Bounds on the magnetization curve of the spin-1 Heisenberg antiferromagnet on the breathing kagome lattice, J = (1/3, 1)

Spins 1 sit on the infinite breathing kagome lattice. Its 2D cell has three sites (A1 to A3), and A2(1,−1) is A2 shifted by (1,−1) cells. Each cell's six bonds form two symmetry classes:
class 1, J₁ = 1/3: A1–A2, A1–A3, A2–A3 (making triangles)
class 2, J₂ = 1: A1–A2(1,−1), A1–A3(0,−1), A2–A3(−1,0) (making triangles)
H = Σ J Sᵢ·Sⱼ − h Σ Sᶻᵢ counts each bond once, with ħ = 1. Bound the ground-state energy per site e at every h ≥ 0, and the field h* at which all spins become polarized.

Decimal bounds and ranges are rounded outwards (lower ends down, upper ends up). Gaps come from the rounded bounds.

Let c₁, c₂ be the mean of ⟨S·S⟩ over each class, and m that of ⟨Sᶻ⟩. Then e = (1/3)c₁ + c₂ − hm. A piece with total spin T has Tᶻ ≤ T, so any rising line under its levels, plotted against T, is an operator inequality in Tᶻ. Averaged over the piece's symmetry copies, it holds for these means in any state. S₁, S₂, … are a piece's spins as listed, and a sum of spins shares its letter with its quantum number.

The bond A1–A2 has levels −2, −1, 1 at T = 0, 1, 2, so c₁ ≥ max[−2, 2m − 2, 4m − 3].
The bond A1–A2(1,−1) likewise gives c₂ ≥ max[−2, 2m − 2, 4m − 3].
(a) On the triangle {A1, A3(0,−1), A2(1,−1)}, T = S₁+S₂+S₃ gives S₁·S₂ + S₁·S₃ + S₂·S₃ = (1/2)T(T+1) − 3. Its lowest level for each T is −3, −2, 0, 3 at T = 0, 1, 2, 3, and Tᶻ averages to 3m. So
  3c₂ ≥ max[−3, 3m − 3, 6m − 4, 9m − 6].
(b) The triangle {A1, A2, A3} has the levels of (a), and Tᶻ averages to 3m. So
  3c₁ ≥ max[−3, 3m − 3, 6m − 4, 9m − 6].

Minimizing e under these, with c₁ ≤ 1, c₂ ≤ 1 and |m| ≤ 1, gives a broken line:
h | optimal c₁, c₂ | optimal m | e ≥
0 to 4/3 | −1, −1 | 0 | −4/3
4/3 to 8/3 | −2/3, −2/3 | 1/3 | −8/9 − (1/3)h
8/3 to 4 | 0, 0 | 2/3 | −(2/3)h
above 4 | 1, 1 | 1 | 4/3 − h
As e is concave in h, and its slope is at least −1, only the corners need proof, each by a positive combination of the inequalities:
  h = 0: e = c₂ + (1/3)c₁ ≥ −1 − 1/3 = −4/3
  h = 4/3: e = (c₂ − m) + (1/3)(c₁ − m) ≥ −1 − 1/3 = −4/3
  h = 8/3: e = (c₂ − 2m) + (1/3)(c₁ − 2m) ≥ −4/3 − 4/9 = −16/9
  h = 4: e = (c₂ − 3m) + (1/3)(c₁ − 3m) ≥ −2 − 2/3 = −8/3

Trial states give upper bounds. In the cone state the spins have azimuth 0° at A1, 120° at A2, 240° at A3 in every cell, and one polar angle θ. So e ≤ −(2/3) sin²θ + (4/3) cos²θ − h cos θ, which is least at cos θ = (1/4)h, up to 1.
State 1 has each class-2 triangle at its lowest level with T = Tᶻ = 0: c₁ = 0, c₂ = −1 and m = 0, so e ≤ −1.
State 2 has each class-2 triangle at its lowest level with T = Tᶻ = 1, shared equally by its sites: c₁ = 1/9, c₂ = −2/3 and m = 1/3, so e ≤ −17/27 − (1/3)h.
State 3 has each class-2 triangle at its lowest level with T = Tᶻ = 2, shared equally by its sites: c₁ = 4/9, c₂ = 0 and m = 2/3, so e ≤ 4/27 − (2/3)h.
State 4 has all spins up: c₁ = 1, c₂ = 1 and m = 1, so e ≤ 4/3 − h.

The pieces are added one at a time below. Gaps are relative to 1.000, the size of the trial energy at h = 0. The last column is what the inequalities allow once e is at most the trial energy, before that is rounded.
h | e ≥ from bonds | with (a) | with (b) | e ≤ | gap | m over its saturated value
0 | −2.667 | −1.667 | −1.334 | −1.000 (state 1) | 33% | ≤ 0.25
1 | −2.667 | −1.667 | −1.334 | −1.000 (state 1) | 33% | ≤ 0.47
2 | −2.667 | −1.778 | −1.556 | −1.296 (state 2) | 26% | ≤ 0.69
3 | −2.834 | −2.167 | −2.000 | −1.851 (state 3) | 15% | 0.31 to 0.82

Above h = 4 the lower bound equals the polarized state's energy, so h* ≤ 4. The cone is lower than that state up to h = 4. So h* = 4 exactly.